Boundary terms in a cluster bound for the extended Hubbard model on the chain at n = 2/3

Spin-½ electrons move on an infinite one-dimensional lattice. The bonds are j–(j+1). Each site has two bonds.

  H = Σ_bonds [−t T_ij + V n_i n_j] + Σ_sites U d_i,

with T_ij = Σ_σ (c†_iσ c_jσ + h.c.), n_i = n_i↑ + n_i↓ and d_i = n_i↑ n_i↓. Here t = 1, V = 1 and U = 6. There are n = 2/3 electrons per site, and e is the ground-state energy per site.

Take 6 consecutive sites, numbered 1 to 6. Which equalities between the means of equivalent operators raise its lower bound on e most, starting from equal weights?

Bounds are rounded outwards (lower ones down, upper ones up), and a tiny safety margin can shift even round values. Gaps and percentages come from the printed numbers.

Averaging a ground state over the lattice's symmetries keeps its energy and gives equivalent terms equal means. So if a cluster operator h has the same total coefficient, for each type of term, as one cell of H − μ Σ n_i, then e − (2/3)μ = ⟨h⟩, which is at least the lowest level λ of h over all sectors of particle number and Sᶻ. Each bound has its own best μ, and a cluster's means refer to a mixture of the lowest states of h with the right density. The cluster has the bonds 12 23 34 45 56. Equal weights give
  h = −0.2(T_12 + T_23 + T_34 + T_45 + T_56) + (d_1 + d_2 + d_3 + d_4 + d_5 + d_6) + 0.2(n_1 n_2 + n_2 n_3 + n_3 n_4 + n_4 n_5 + n_5 n_6) − μ[(1/6)(n_1 + n_2 + n_3 + n_4 + n_5 + n_6)],
and e ≥ −0.5432 at μ ≈ 1.67. The largest sector has 400 states. Some of the means that should agree are (uncertified)
  d_1 0.019, d_2 0.048, d_3 0.024;
  T_12 1.112, T_23 1.023, T_34 0.740;
  n_1 n_2 0.321, n_2 n_3 0.221, n_3 n_4 0.302;
  n_1 0.768, n_2 0.608, n_3 0.623.

Upper bounds come from trial states. Uncorrelated sites, filled at random so as to minimize just the on-site terms, have energy 4/9. A Hartree–Fock state in a tripled cell (local spins up to 0.38, hardly any net spin, densities that differ by up to 0.24 on equivalent sites) gives e ≤ −0.2879. Matrix-product states of bond dimension 16, 40 and 100 give e ≤ −0.4101, −0.4136 and −0.4143. A gap is the distance from a lower bound to −0.4143, relative to the energy 4/9 + 0.4143 ≈ 0.8587 gained over the uncorrelated sites.

If operators F and G are equivalent in the lattice, a multiple of F − G may be added to h, and the best one forces ⟨F⟩ = ⟨G⟩. Below, operators are averaged over the permutations generated by (1 6)(2 5)(3 4). We write S_i for the spin at i, X_ij = Σ_σ (c†_iσ c_jσ + h.c.) n_i,−σ, Y_ij = Σ_σ (c†_iσ c_jσ + h.c.)(n_i,−σ − n_j,−σ)², S_ij = ½ c†_i σ c_j + h.c. (σ being the Pauli matrices) and R_kij = c†_k↑ c†_k↓ (c_i↓ c_j↑ + c_j↓ c_i↑) + h.c. For the five types of operator whose means disagree most, among simple ones on up to three orbitals, imposing just the most violated relation gives
  T_13 − T_24, with mean 0.423: e ≥ −0.5330;
  T_12 − T_34, with mean 0.372: e ≥ −0.5329;
  S_2·S_34 − S_1·S_23, with mean 0.332: e ≥ −0.5136;
  n_2 T_13 − n_3 T_24, with mean 0.332: e ≥ −0.5296;
  n_1 T_23 − n_2 T_34, with mean 0.288: e ≥ −0.5278.
Each step below makes such trials and keeps the best, reoptimizing all coefficients.
step | F | G | ⟨F⟩, ⟨G⟩ before | both after | lower bound | its rise as a share of the starting gap
1 | S_2·S_34 | S_1·S_23 | −0.109, −0.441 | −0.199 | −0.5136 | 23%
2 | n_1 T_24 | n_3 T_46 | 0.480, 0.247 | 0.368 | −0.5062 | 5.7%
3 | X_15 | X_26 | −0.031, −0.139 | −0.090 | −0.4924 | 11%
4 | n_1 T_24 | n_2 T_35 | 0.373, 0.243 | 0.331 | −0.4857 | 5.2%
5 | T_12 | T_23 | 1.032, 0.928 | 0.974 | −0.4840 | 1.3%
6 | n_1 | n_3 | 0.693, 0.647 | 0.671 | −0.4828 | 0.9%
7 | X_34 | X_12 | 0.244, 0.176 | 0.215 | −0.4784 | 3.4%
8 | Y_23 | Y_34 | 0.484, 0.416 | 0.452 | −0.4758 | 2.0%
9 | R_123 | R_345 | 0.118, 0.082 | 0.096 | −0.4733 | 1.9%
10 | Y_34 | Y_12 | 0.454, 0.437 | 0.446 | −0.4724 | 0.7%
11 | S_2·S_3 | S_3·S_4 | −0.161, −0.182 | −0.169 | −0.4717 | 0.5%
12 | S_1·S_25 | S_2·S_36 | 0.145, 0.130 | 0.139 | −0.4714 | 0.2%
13 | n_2 T_13 | n_3 T_24 | 0.203, 0.189 | 0.195 | −0.4711 | 0.2%
14 | n_1 T_45 | n_2 T_56 | 0.662, 0.651 | 0.656 | −0.4709 | 0.2%
15 | n_3 T_26 | n_2 T_15 | −0.333, −0.345 | −0.332 | −0.4705 | 0.3%

At step 3 the largest mismatch, 0.130 between T_25 and T_14, would have gained 0.0016, against 0.0138 for the one kept. Steps 1, 2, 3, 4, 7, 8, 9, 10, 11, 12, 13, 14 and 15 bring in operators that h did not contain. Rounded to three decimals, the final certificate, at μ = 1.567, adds to h
  0.07(S_2·S_34 − S_1·S_23) − 0.036(n_1 T_24 − n_3 T_46) + 0.178(X_15 − X_26) − 0.036(n_1 T_24 − n_2 T_35) + 0.213(T_12 − T_23) + 0.333(n_1 − n_3) + 0.277(X_34 − X_12) + 0.173(Y_23 − Y_34) + 0.127(R_123 − R_345) + 0.121(Y_34 − Y_12) + 0.098(S_2·S_3 − S_3·S_4) + 0.045(S_1·S_25 − S_2·S_36) + 0.065(n_2 T_13 − n_3 T_24) + 0.071(n_1 T_45 − n_2 T_56) + 0.053(n_3 T_26 − n_2 T_15).
With 0, 1, 2, … electrons the lowest levels are about 0.00, −0.80, −1.34, −1.492, −1.516, −1.506, −1.27, −0.54, 0.24, 1.61, 3.09, 4.90, 6.87. The proved minimum gives e ≥ −1.5156 + 1.567 × 2/3 ≥ −0.4710. A separate certificate, not shown, has less rounded coefficients, and its own minimum over all particle numbers gives −0.4705.

Optimizing the weights of H's terms imposes 8 relations and gives −0.4705. Whole families, with P_ij = c†_i↑ c†_i↓ c_j↓ c_j↑ + h.c., add to that:
family | more relations | lower bound | share of that gap closed
+ X_ij | 10 | −0.4695 | 1.8%
+ S_k·S_ij | 14 | −0.4696 | 1.6%
+ R_kij | 14 | −0.4697 | 1.4%
+ n_i d_j | 10 | −0.4699 | 1.1%
+ n_k S_i·S_j | 14 | −0.4699 | 1.1%
+ d_k S_i·S_j | 14 | −0.4700 | 0.9%
+ n_k T_ij | 14 | −0.4701 | 0.7%
+ d_k T_ij | 14 | −0.4701 | 0.7%
+ n_k n_i n_j | 4 | −0.4703 | 0.4%
+ P_ij | 4 | −0.4704 | 0.2%
+ the families on up to two orbitals together | 40 | −0.4695 | 1.8%
+ the families on up to three orbitals together | 128 | −0.4695 | 1.8%
The first eight families' largest mismatches at the optimized weights are X_12 0.237 against X_21 0.223; S_2·S_14 −0.129 against S_3·S_14 −0.145; R_215 −0.008 against R_326 −0.017; n_1 d_2 0.005 against n_2 d_1 0.003; n_2 S_4·S_6 −0.062 against n_1 S_3·S_5 −0.069; d_2 S_4·S_6 −0.007 against d_1 S_3·S_5 −0.008; n_3 T_46 0.349 against n_1 T_24 0.337; d_3 T_46 0.015 against d_1 T_24 0.012.
The families S_i·S_j, n_i n_j, Y_ij, T_ij and d_i d_j, with 16 relations in all, gain next to nothing alone and have no row. The last row took 0.9 s from a warm start, and the 15 chosen relations reach 99% of its gain over their starting point.

The gap 0.0552 of the best bound splits among the terms of H by the difference of their uncertified means:
term | coefficient per site | mean in the bound | in the best trial state | part of the gap
d_i | 6 | 0.0328 | 0.0309 | −0.011
T_ij | −1 | 0.9882 | 0.9305 | 0.058
n_i n_j | 1 | 0.3221 | 0.3305 | 0.008

Result: −0.4695 ≤ e ≤ −0.4143, a gap of 6.4%. The lower bound comes from adding the family X_ij, by a separate certificate that is not shown. The best mean-field energy found, −0.2879, is too high by 0.1264 to 0.1816.